The Neumann gap of a polyomino of 21 squares

· · · · A · ·
· · · B C · ·
· · D E F G ·
· · · · H I J
· · K L M N ·
O P Q R · · ·
· · S T U · ·

With ∂ψ/∂n = 0 on the boundary of these 21 unit squares, the continuum −∇² has λ₁ = 0. Bound λ₂. Where is its eigenfunction steepest?

Bounds are rounded outwards (lower ones down, upper ones up). Widths come from the printed bounds.

Let m be the mean of ψ on a square. Over adjacent pairs, Σ(m − m′)² ≤ ∫|∇ψ|², and the variance within the squares is at most ∫|∇ψ|²/π². Adding the variances between and within them gives 1/λ₂ ≤ 1/a + 1/π², where a is the gap of the squares' graph Laplacian.

Dropping BE, GI, IN, QR and ST leaves a tree. Join every pair of squares by its path. By Cauchy–Schwarz, 21/a is at most the largest total length of the paths through one link.

link | smaller side | sizes | each side's summed distances to it | total length
HM | ABCDEFGHIJ | 10, 11 | 19, 29 | 10×11 + 11×19 + 10×29 = 609
LM | KLOPQRSTU | 9, 12 | 19, 30 | 9×12 + 12×19 + 9×30 = 606
FH | ABCDEFG | 7, 14 | 9, 43 | 7×14 + 14×9 + 7×43 = 525
KL | KOPQS | 5, 16 | 8, 48 | 5×16 + 16×8 + 5×48 = 448
KQ | OPQS | 4, 17 | 4, 64 | 4×17 + 17×4 + 4×64 = 392
CF | ABC | 3, 18 | 2, 61 | 3×18 + 18×2 + 3×61 = 273
LR | RTU | 3, 18 | 3, 55 | 3×18 + 18×3 + 3×55 = 273
PQ | OP | 2, 19 | 1, 82 | 2×19 + 19×1 + 2×82 = 221
RT | TU | 2, 19 | 1, 73 | 2×19 + 19×1 + 2×73 = 203
EF | DE | 2, 19 | 1, 63 | 2×19 + 19×1 + 2×63 = 183
HI | IJ | 2, 19 | 1, 56 | 2×19 + 19×1 + 2×56 = 169
OP | O | 1, 20 | 0, 101 | 20 + 101 = 121
TU | U | 1, 20 | 0, 92 | 20 + 92 = 112
QS | S | 1, 20 | 0, 84 | 20 + 84 = 104
DE | D | 1, 20 | 0, 82 | 20 + 82 = 102
AC | A | 1, 20 | 0, 80 | 20 + 80 = 100
BC | B | 1, 20 | 0, 80 | 20 + 80 = 100
IJ | J | 1, 20 | 0, 75 | 20 + 75 = 95
FG | G | 1, 20 | 0, 65 | 20 + 65 = 85
MN | N | 1, 20 | 0, 57 | 20 + 57 = 77

So a ≥ 1/29 and λ₂ ≥ 0.0343. The full Laplacian has the diagonal (1, 2, 3, 1, 3, 4, 2, 3, 4, 1, 2, 3, 3, 2, 1, 2, 4, 3, 2, 3, 1). With 0.072 taken off it, the pivots are 0.928, 1.93, 1.33, 0.928, 1.13, 1.47, 1.25, 1.87, 1.85, 0.388, 1.93, 2.41, 1.10, −3.25, 0.928, 0.850, 2.13, 1.87, 1.29, 1.08, 0.00081. Only N's is negative, so a > 0.072 and λ₂ ≥ 0.0714. From above, try a bilinear ψ with these corner values:

  ·   ·   ·   · −21 −21   ·   ·
  ·   ·   · −20 −20 −20   ·   ·
  ·   · −21 −20 −18 −16 −13   ·
  ·   · −21 −20 −14 −11 −11 −10
  ·   ·  16  13   0  −6  −9 −11
 24  23  19  15   8  −4  −7   ·
 24  23  20  18  19  20   ·   ·
  ·   ·  20  20  20  20   ·   ·

Summed from A to U, ∫|∇ψ|² = (6 + 16 + 64 + 6 + 136 + 160 + 96 + 636 + 96 + 12 + 112 + 786 + 672 + 78 + 6 + 76 + 82 + 412 + 16 + 16 + 4)/6 = 1744/3, ∫ψ² = (15132 + 13696 + 12352 + 15132 + 11728 + 7912 + 5898 + 2460 + 3126 + 3786 + 8986 + 3300 + 336 + 1560 + 19884 + 16294 + 11704 + 8290 + 13696 + 13348 + 14044)/36 = 50666/9 and ∫ψ = 9/4. Without its mean, ψ gives λ₂ ≤ 0.104. On triangles of diameter h, Crouzeix–Raviart elements with Liu's correction, and conforming linear ones, give these lower and upper bounds:

h | edges | lower | upper | width/upper | time
1 | 143 | 0.080 | 0.107 | 25% | 10 ms
1/2 | 538 | 0.0870 | 0.0974 | 11% | 20 ms
1/4 | 2084 | 0.0900 | 0.0941 | 4.4% | 50 ms
1/8 | 8200 | 0.0912 | 0.0929 | 1.8% | 0.4 s (also bounding λ₃ to λ₆)

As the last mesh also gives λ₃ ≥ 0.379, the level is simple. An accurate trial state spends these percentages of its kinetic energy in each square, uncertified:

 ·  ·  ·  · <1  ·  ·
 ·  ·  · <1  2  ·  ·
 ·  · <1  3  6  2  ·
 ·  ·  ·  · 16  4 <1
 ·  ·  4 22 22  3  ·
<1  2  3 10  ·  ·  ·
 ·  · <1  1 <1  ·  ·

H, L and M take 60% of it, on 14% of the area.